Three Coulomb attractions of strengths 4, 3 and 6 between masses 1, 6 and 12

In the 3D continuum (ħ = 1), three particles with masses 1, 6 and 12 have
H = p₁²/2 + p₂²/12 + p₃²/24 − 4/r₁₂ − 3/r₁₃ − 6/r₂₃.
E is the bottom of the spectrum at zero total momentum.

Final and intermediate bounds are rounded outwards (lower ones down, upper ones up), with their coefficients rounded in the safe direction and the minima after the result to the nearest. Gaps come from the printed bounds.

1. Pairs. If the momentum k is conjugate to a separation r, then ak² − g/r is a hydrogen atom, so at least −g²/(4a). A sum of such terms is at least the sum of their minima. If each particle splits its kinetic energy equally among its pairs, they get a = 7/24, 13/48, 1/16, and E ≥ −(16/(7/24) + 9/(13/48) + 36/(1/16))/4 = −15108/91 ≥ −166.03.

2. Pairs at zero total momentum. Each of these momenta is conjugate to its pair's separation, and is squared using p₁ + p₂ + p₃ = 0:
k₁₂ = 0.96p₁ − p₂/25, k₁₂² = 0.96p₁² + p₂²/25 − 0.0384p₃²
k₁₃ = p₁, k₁₃² = p₁²
k₂₃ = 0.57p₂ − 0.43p₃, k₂₃² = −0.2451p₁² + 0.57p₂² + 0.43p₃²
The kinetic energy is at least 0.31k₁₂² + 0.232k₁₃² + 0.124k₂₃², term by term:
p₁²: 0.96·0.31 + 0.232 − 0.2451·0.124 ≤ 1/2
p₂²: 0.04·0.31 + 0.57·0.124 ≤ 1/12
p₃²: −0.0384·0.31 + 0.43·0.124 ≤ 1/24
So E ≥ −(16/0.31 + 9/0.232 + 36/0.124)/4 ≥ −95.19.

3. Local energy. The positive ψ = exp(−24r₁₂/7 − 36r₁₃/13 − 24r₂₃) cancels every 1/r, and by Barta's inequality E is at least the least value of
Hψ/ψ = −48/7 − 54/13 − 72 − (864/91)·cos θ₁ − (96/7)·cos θ₂ − (72/13)·cos θ₃,
where θᵢ is the triangle's angle at i. With unit vectors eᵢ along the opposite sides, taken round the triangle, Σ wᵢ cos θᵢ = w₁w₂w₃(Σ 1/wᵢ² − |Σ eᵢ/wᵢ|²)/2. Here that vector's length is at least 13/72 − 7/96 − 91/864 ≥ 0, so the cosine terms are largest on a line with particle 3 in the middle, where they give 96/7 + 864/91 − 72/13 = 1608/91. So E ≥ −100.69.

4. A trial state. Any state's mean energy bounds E from above. Put r₁₂ = x + y, r₁₃ = x + z, r₂₃ = y + z, with volume r₁₂r₁₃r₂₃ dx dy dz. For the weight exp(−αx − βy − γz), let Π = αβγ. In units of 1/Π³, the overlap (the integral of 1) is 2(α + β + γ)(αβ + αγ + βγ) − 4Π, and the integral of 1/r₁₂ is 2α²β² + (α + β + γ)Π. By parts, ψ = e^(−F) has ⟨p²⟩ = ⟨∇²F⟩/2. Take ψ = exp(−r₁₂/2 − r₁₃ − 11r₂₃/2).
ψ² has (α, β, γ) = (3, 12, 13), Π = 468 and overlap 2·28·231 − 4·468 = 11064. 1/r₁₂ gives 2·36² + 13104 = 15696, 1/r₁₃ gives 2·39² + 13104 = 16146 and 1/r₂₃ gives 2·156² + 13104 = 61776.
Then p₁² gives (1/2)·15696 + 16146 = 23994, p₂² gives (1/2)·15696 + (11/2)·61776 = 347616 and p₃² gives 16146 + (11/2)·61776 = 355914. The kinetic energy is (1/2)·23994 + (1/12)·347616 + (1/24)·355914 = 223179/4 and the net attraction is 4·15696 + 3·16146 + 6·61776 = 481878.
Multiplying the exponents by λ gives ⟨H⟩ ≤ 5.0430λ² − 43.553λ. At λ ≈ 4.318, E ≤ −43.553²/(4·5.0430) ≤ −94.03.

Result: −95.19 ≤ E ≤ −94.03. Relative to the trial state's total binding, 94.03, the gaps are 76.6% (equal shares), 1.2% (tuned shares) and 7.1% (local energy). A large basis gives −94.16 (uncertified), 1.03 above the lower bound and 0.13 below the upper.

Since ⟨k²⟩ ≥ ⟨1/r⟩², step 2 also shows that the true ground state has Σ a(⟨1/r⟩ − g/(2a))² ≤ 95.19 − 94.03 = 1.16. Hence
⟨1/r₁₂⟩ lies within √(1.16/0.31) of 4/(2·0.31), so between 4.51 and 8.39; the trial state has 6.13.
⟨1/r₁₃⟩ lies within √(1.16/0.232) of 3/(2·0.232), so between 4.22 and 8.71; the trial state has 6.30.
⟨1/r₂₃⟩ lies within √(1.16/0.124) of 6/(2·0.124), so between 21.1 and 27.3; the trial state has 24.1.

Second case. Three particles with masses 1, 6 and 12 have
H = p₁²/2 + p₂²/12 + p₃²/24 − 4/r₁₂ − 4/r₁₃ − 3/r₂₃.

1. Pairs. If each particle splits its kinetic energy equally among its pairs, they get a = 7/24, 13/48, 1/16, and E ≥ −(16/(7/24) + 16/(13/48) + 9/(1/16))/4 = −5868/91 ≥ −64.49.

2. Pairs at zero total momentum.
k₁₂ = 0.85p₁ − 0.15p₂, k₁₂² = 0.85p₁² + 0.15p₂² − 0.1275p₃²
k₁₃ = 0.9p₁ − p₃/10, k₁₃² = 0.9p₁² − 0.09p₂² + p₃²/10
k₂₃ = 0.56p₂ − 0.44p₃, k₂₃² = −0.2464p₁² + 0.56p₂² + 0.44p₃²
The kinetic energy is at least 0.305k₁₂² + 0.298k₁₃² + 0.115k₂₃², term by term:
p₁²: 0.85·0.305 + 0.9·0.298 − 0.2464·0.115 ≤ 1/2
p₂²: 0.15·0.305 − 0.09·0.298 + 0.56·0.115 ≤ 1/12
p₃²: −0.1275·0.305 + 0.1·0.298 + 0.44·0.115 ≤ 1/24
So E ≥ −(16/0.305 + 16/0.298 + 9/0.115)/4 ≥ −46.11.

3. Local energy. The positive ψ = exp(−24r₁₂/7 − 48r₁₃/13 − 12r₂₃) cancels every 1/r, and by Barta's inequality E is at least the least value of
Hψ/ψ = −48/7 − 96/13 − 18 − (1152/91)·cos θ₁ − (48/7)·cos θ₂ − (48/13)·cos θ₃,
where θᵢ is the triangle's angle at i. With unit vectors eᵢ along the opposite sides, taken round the triangle, Σ wᵢ cos θᵢ = w₁w₂w₃(Σ 1/wᵢ² − |Σ eᵢ/wᵢ|²)/2. Here that vector's length is at least 13/48 − 91/1152 − 7/48 ≥ 0, so the cosine terms are largest on a line with particle 3 in the middle, where they give 1152/91 + 48/7 − 48/13 = 1440/91. So E ≥ −48.07.

4. A trial state. Take ψ = exp(−r₁₂ − 3r₁₃/2 − 9r₂₃/2).
ψ² has (α, β, γ) = (5, 11, 12), Π = 660 and overlap 2·28·247 − 4·660 = 11192. 1/r₁₂ gives 2·55² + 18480 = 24530, 1/r₁₃ gives 2·60² + 18480 = 25680 and 1/r₂₃ gives 2·132² + 18480 = 53328.
Then p₁² gives 24530 + (3/2)·25680 = 63050, p₂² gives 24530 + (9/2)·53328 = 264506 and p₃² gives (3/2)·25680 + (9/2)·53328 = 278496. The kinetic energy is (1/2)·63050 + (1/12)·264506 + (1/24)·278496 = 391027/6 and the net attraction is 4·24530 + 4·25680 + 3·53328 = 360824.
Multiplying the exponents by λ gives ⟨H⟩ ≤ 5.8231λ² − 32.239λ. At λ ≈ 2.768, E ≤ −32.239²/(4·5.8231) ≤ −44.62.

Result: −46.11 ≤ E ≤ −44.62. Relative to the trial state's total binding, 44.62, the gaps are 44.5% (equal shares), 3.3% (tuned shares) and 7.7% (local energy). A large basis gives −44.68 (uncertified).

In the trial state at λ = 2.768, ⟨p₁²⟩ ≈ 43.163, ⟨p₂²⟩ ≈ 181.08 and ⟨p₃²⟩ ≈ 190.65. The pair terms of step 2 then average:
12: 0.305·39.543 − 4·6.0667 ≈ −12.21, against the minimum −13.11
13: 0.298·41.615 − 4·6.3512 ≈ −13.00, against the minimum −13.42
23: 0.115·174.66 − 3·13.189 ≈ −19.48, against the minimum −19.57

Third case. Three particles with masses 1, 6 and 12 have
H = p₁²/2 + p₂²/12 + p₃²/24 − 4/r₁₂ − 6/r₁₃ − 1/r₂₃.

1. Pairs. If each particle splits its kinetic energy equally among its pairs, they get a = 7/24, 13/48, 1/16, and E ≥ −(16/(7/24) + 36/(13/48) + 1/(1/16))/4 = −4636/91 ≥ −50.95.

2. Pairs at zero total momentum.
k₁₂ = 5p₁/8 − 3p₂/8, k₁₂² = 5p₁²/8 + 3p₂²/8 − 15p₃²/64
k₁₃ = 0.77p₁ − 0.23p₃, k₁₃² = 0.77p₁² − 0.1771p₂² + 0.23p₃²
k₂₃ = 2p₂/3 − p₃/3, k₂₃² = −2p₁²/9 + 2p₂²/3 + p₃²/3
The kinetic energy is at least 0.312k₁₂² + 0.413k₁₃² + 0.0592k₂₃², term by term:
p₁²: (5/8)·0.312 + 0.77·0.413 − (2/9)·0.0592 ≤ 1/2
p₂²: (3/8)·0.312 − 0.1771·0.413 + (2/3)·0.0592 ≤ 1/12
p₃²: −(15/64)·0.312 + 0.23·0.413 + (1/3)·0.0592 ≤ 1/24
So E ≥ −(16/0.312 + 36/0.413 + 1/0.0592)/4 ≥ −38.84.

3. Local energy. The positive ψ = exp(−24r₁₂/7 − 72r₁₃/13 − 4r₂₃) cancels every 1/r, and by Barta's inequality E is at least the least value of
Hψ/ψ = −48/7 − 216/13 − 2 − (1728/91)·cos θ₁ − (16/7)·cos θ₂ − (24/13)·cos θ₃,
where θᵢ is the triangle's angle at i. With unit vectors eᵢ along the opposite sides, taken round the triangle, Σ wᵢ cos θᵢ = w₁w₂w₃(Σ 1/wᵢ² − |Σ eᵢ/wᵢ|²)/2. Here that vector's length is at least 13/24 − 91/1728 − 7/16 ≥ 0, so the cosine terms are largest on a line with particle 3 in the middle, where they give 1728/91 + 16/7 − 24/13 = 136/7. So E ≥ −44.91.

4. A trial state. Take ψ = exp(−r₁₂ − 2r₁₃ − 5r₂₃/2).
ψ² has (α, β, γ) = (6, 7, 9), Π = 378 and overlap 2·22·159 − 4·378 = 5484. 1/r₁₂ gives 2·42² + 8316 = 11844, 1/r₁₃ gives 2·54² + 8316 = 14148 and 1/r₂₃ gives 2·63² + 8316 = 16254.
Then p₁² gives 11844 + 2·14148 = 40140, p₂² gives 11844 + (5/2)·16254 = 52479 and p₃² gives 2·14148 + (5/2)·16254 = 68931. The kinetic energy is (1/2)·40140 + (1/12)·52479 + (1/24)·68931 = 218523/8 and the net attraction is 4·11844 + 6·14148 + 16254 = 148518.
Multiplying the exponents by λ gives ⟨H⟩ ≤ 4.9810λ² − 27.082λ. At λ ≈ 2.719, E ≤ −27.082²/(4·4.9810) ≤ −36.81.

Result: −38.84 ≤ E ≤ −36.81. Relative to the trial state's total binding, 36.81, the gaps are 38.4% (equal shares), 5.5% (tuned shares) and 22.0% (local energy). A large basis gives −37.10 (uncertified).

In the trial state at λ = 2.719, ⟨p₁²⟩ ≈ 54.113, ⟨p₂²⟩ ≈ 70.747 and ⟨p₃²⟩ ≈ 92.926. The pair terms of step 2 then average:
12: 0.312·38.571 − 4·5.8723 ≈ −11.46, against the minimum −12.82
13: 0.413·50.511 − 6·7.0147 ≈ −21.23, against the minimum −21.79
23: 0.0592·66.115 − 8.0588 ≈ −4.14, against the minimum −4.22